Stability against breakup of charges (−2, −1, −2, +5) of masses (5, 1.5, 1.5, 1) in a plane

Four point charges move in a continuous plane, with H = Σ pᵢ²/2mᵢ + Σᵢ<ⱼ qᵢqⱼ/rᵢⱼ and ħ = 1. Particles 1 to 4 have charges −2, −1, −2, +5 and masses 5, 1.5, 1.5, 1. E is the bottom of the spectrum, at zero total momentum. Labels such as 14 name groups of particles. Is there a bound state, and by how much?

All bounds are rounded outwards (lower ones down, upper ones up). Percentages come from the printed numbers and, except the first trial function's, are rounded down.

By the HVZ theorem the continuum starts at the lowest breakup into two fragments. A trial energy proves binding only against lower bounds on those. A fragment with no attraction counts as 0, and a pair with attraction −g/r and ν = 1/mᵢ + 1/mⱼ has −2g²/ν. Triples are bounded below by a verified local energy (Barta) or by their pairs. Upper bounds come from Gaussians or from their own breakups. Rounded outwards:
14: g = 10, ν = 1.2, energy [−166.667, −166.666]
24: g = 5, ν = 5/3, energy −30
34: g = 10, ν = 5/3, energy −120
124: [−186.545, −185.653], at least 11% below its pair 14
134: [−242.982, −242.104], at least 45% below its pair 14
234: [−137.609, −137.161], at least 14% below its pair 34

The breakups are:
fragments | their charges | energy
134 + 2 | +1, −1 | [−242.982, −242.104]
124 + 3 | +2, −2 | [−186.545, −185.653]
14 + 23 | +3, −3 | [−166.667, −166.666]
234 + 1 | +2, −2 | [−137.609, −137.161]
12 + 34 | −3, +3 | −120
13 + 24 | −4, +4 | −30
123 + 4 | −5, +5 | 0
The lowest is 134 + 2. If the lowest breakup has oppositely charged fragments, their 1/r tail binds them. Here every breakup is of that type. So the system is bound whatever a trial function gives.

A first trial function is exp(−Σ aᵢⱼrᵢⱼ²), with a₁₄ = 99, a₂₄ = 0.66, a₃₄ = 30 and the rest zero. Its kinetic energy is Σaν ≈ (99 × 1.2 + 0.66 × 5/3 + 30 × 5/3) ≈ 169.9. Each ⟨1/r⟩ is √(2π/Ω), where Ω is the pair's resistance in a network of conductances aᵢⱼ: Ω₁₂ = 1.525, Ω₁₃ = 0.04343, Ω₁₄ = 0.01010, Ω₂₃ = 1.548, Ω₂₄ = 1.515, Ω₃₄ = 0.03333. The potential energy is 2 × 2.030 + 4 × 12.03 − 10 × 24.94 + 2 × 2.015 − 5 × 2.036 − 10 × 13.73 ≈ −340.7. The total, about −170.8, is 30% short of −242.982.

Sums of such Gaussians, with every aᵢⱼ locally optimized as a random search adds terms, under a growing cap on their widths, give in ball arithmetic the upper bounds U. Margins are relative, and rounded down.
Gaussians | U | margin below −242.982 | below −242.104 (no proof) | seconds
1 | −185.6 | −23.7% | −23.4% | 0.02
3 | −229.0 | −5.76% | −5.42% | 0.09
8 | −241.9 | −0.446% | −0.0843% | 0.3
20 | −244.877 | 0.779% | 1.14% | 1
60 | −245.790 | 1.15% | 1.52% | 2.8
200 | −245.890 | 1.19% | 1.56% | 12

U first passes −242.982 with 20 Gaussians. The system is bound, by at least 2.90. A separate splitting of H into triples gives E ≥ −251.84, so the binding energy is at most 9.74.

In the last trial state (⟨1/r⟩ is rounded so as to raise the energy, and ⟨r⟩ is uncertified):
pairs | qᵢqⱼ | ⟨1/r⟩ | ⟨r⟩ | ⟨r⟩ of the pair alone
12 | +2 | 6.3577 | 0.304 | –
13 | +4 | 16.216 | 0.0994 | –
14 | −10 | 32.799 | 0.0609 | 0.0600
23 | +2 | 5.7084 | 0.318 | –
24 | −5 | 6.8455 | 0.305 | 0.167
34 | −10 | 21.855 | 0.0913 | 0.0833